Replacing the long-range repulsion in an acyclic C₁₁H₁₃ radical by a short-range lower bound

The molecule is C₁₁H₁₃, with the SMILES [CH2]C=CC(=CC=C)C(=C)C=C. Its 11 carbons, numbered in that order, have one π orbital each, and the 10 bonds are 1–2–…–7, 8–9, 10–11, 4–8 and 8–10. The Hamiltonian is H = −t Σ hᵢⱼ + U Σ nᵢ↑nᵢ↓ + Σ Vᵢⱼ(nᵢ − 1)(nⱼ − 1), where hᵢⱼ = Σσ (c†ᵢσ cⱼσ + h.c.) hops along a bond. Here t = 2.4 eV and U = 11.26 eV. The geometry is idealized as flat, with bonds of 1.4 Å and 120° angles; 1–2–3–4, 2–3–4–5, 8–4–5–6, 3–4–8–10, 4–5–6–7 and 4–8–10–11 are trans. The last sum has each pair of atoms once. At r Å apart, Vᵢⱼ is Ohno's form U/√(1 + (Ur/14.4)²) rounded to 0.01 eV, which at the shortest distances gives 7.59 eV at 1.40 Å, 5.25 eV at 2.425 Å and 4.68 eV at 2.80 Å.

E₀ is the lowest energy of this finite Pariser–Parr–Pople model with 11 π electrons. How much of the repulsion can a short-range model keep, while staying below it as an operator?

Bounds are rounded outwards (lower ones down, upper ones up), and the uniform repulsion W is rounded down. Errors come from the printed numbers.

Up to one-body terms the repulsion is ½Σᵢⱼ Vᵢⱼnᵢnⱼ, with Vᵢᵢ = U. Some of its rows are:
atom 1: 11.26, 7.59, 5.25, 3.67, 2.87, 2.77, 2.20, 3.28, 3.67, 2.51, 2.20
atom 2: 7.59, 11.26, 7.59, 5.25, 3.67, 3.28, 2.51, 4.68, 5.25, 3.28, 2.77
atom 3: 5.25, 7.59, 11.26, 7.59, 5.25, 4.68, 3.28, 5.25, 4.68, 3.67, 2.87
atom 4: 3.67, 5.25, 7.59, 11.26, 7.59, 5.25, 3.67, 7.59, 5.25, 5.25, 3.67
atom 5: 2.87, 3.67, 5.25, 7.59, 11.26, 7.59, 5.25, 5.25, 3.67, 4.68, 3.28
atom 6: 2.77, 3.28, 4.68, 5.25, 7.59, 11.26, 7.59, 3.67, 2.87, 3.28, 2.51

Put xᵢ = nᵢ − 1, so that Σxᵢ = 0; all eigenvalues below are on such neutral vectors. If V − W is positive semidefinite on them, dropping ½x·(V − W)x can only lower the energy. This is Onsager's argument, and it leaves the repulsion W and a one-body potential. The simpler model's ground state, tried in the full H, also gives an upper bound. A uniform on-site W can be as large as V's least eigenvalue, 1.767 eV, whose charge pattern is (0.03, −0.12, 0.31, −0.58, 0.33, −0.17, 0.04, 0.53, −0.18, −0.29, 0.11). With W = 1.76 eV, the dropped term's mean in H's numerical ground state is spread over V's eigenvectors as follows.

eigenvalue v | ⟨x²⟩ along it | ½(v − 1.76)⟨x²⟩
1.767 | 0.6664 | 0.002
2.391 | 0.6347 | 0.200
2.773 | 0.5780 | 0.293
3.243 | 0.5428 | 0.402
4.270 | 0.4939 | 0.620
5.026 | 0.3519 | 0.575
6.800 | 0.1834 | 0.462
9.694 | 0.1756 | 0.697
15.252 | 0.0596 | 0.402
16.373 | 0.0439 | 0.321

A small semidefinite program then chooses, for each of three ranges, a W that is positive semidefinite on neutral vectors and makes that mean nearly least, and V − W ⪰ 0 is checked exactly after rounding. The table has each entry where some W isn't 0.

atom or pair | V | W on-site | W up to one bond | W up to two bonds
1 | 11.26 | 4.97 | 5.69 | 7.85
2 | 11.26 | 1.21 | 3.29 | 5.71
3 | 11.26 | 3.34 | 4.27 | 5.64
4 | 11.26 | 0.50 | 3.70 | 5.40
5 | 11.26 | 3.34 | 3.80 | 5.26
6 | 11.26 | 0.65 | 3.77 | 6.26
7 | 11.26 | 5.83 | 6.67 | 8.60
8 | 11.26 | 1.34 | 3.65 | 4.91
9 | 11.26 | 3.49 | 4.51 | 4.56
10 | 11.26 | 0.75 | 5.12 | 4.45
11 | 11.26 | 4.89 | 6.84 | 6.40
1–2 | 7.59 | 0 | 1.16 | 3.45
2–3 | 7.59 | 0 | 0.97 | 2.62
3–4 | 7.59 | 0 | 1.28 | 2.03
4–5 | 7.59 | 0 | 0.99 | 1.94
4–8 | 7.59 | 0 | 0.96 | 2.29
5–6 | 7.59 | 0 | 0.70 | 2.53
6–7 | 7.59 | 0 | 1.84 | 4.04
8–9 | 7.59 | 0 | 1.08 | 1.39
8–10 | 7.59 | 0 | 1.19 | 1.67
10–11 | 7.59 | 0 | 2.63 | 2.05
1–3 | 5.25 | 0 | 0 | 1.51
2–4 | 5.25 | 0 | 0 | 0.50
3–5 | 5.25 | 0 | 0 | 0.21
3–8 | 5.25 | 0 | 0 | 0.43
4–6 | 5.25 | 0 | 0 | 0.28
4–9 | 5.25 | 0 | 0 | 0.42
4–10 | 5.25 | 0 | 0 | 0.53
5–7 | 5.25 | 0 | 0 | 1.63
5–8 | 5.25 | 0 | 0 | 0.57
8–11 | 5.25 | 0 | 0 | 0.32
9–10 | 5.25 | 0 | 0 | −0.07

Each interacting model's energy is certified by Barta's inequality in Lieb's cone of spin-reflection-positive states, in about 0.8 s. The best determinant found gives −20.317 eV, which is 1.508 eV above the last row's upper bound. Errors are measured from that bound, as shares of this correlation energy.

W | largest eigenvalue of V − W | dropped term's mean in H's state | Σ⟨nᵢ↑nᵢ↓⟩ in the simpler model | E₀ ≥ | E₀ ≤ | lower bound's error
none (Hartree) | 16.37 | 7.256 | 2.69 | −31.015 | −19.537 | 609%
uniform on-site | 14.61 | 3.974 | 2.33 | −26.596 | −20.766 | 316%
on-site | 13.70 | 2.501 | 2.10 | −24.782 | −21.215 | 196%
up to one bond | 9.74 | 1.235 | 2.00 | −23.194 | −21.658 | 91%
up to two bonds | 6.82 | 0.763 | 1.94 | −22.642 | −21.765 | 54%
all of V | 0.00 | 0.000 | 1.87 | −21.826 | −21.825 | –

Cutting V off in the fluctuations x, while keeping the one-body potential, isn't safe. Taking U alone or U and the bonds' Vᵢⱼ as W leaves least eigenvalues of −9.49 and −10.78 eV in V − W, and gives energies of about −12.461 and −24.374 eV, the first of which is above E₀.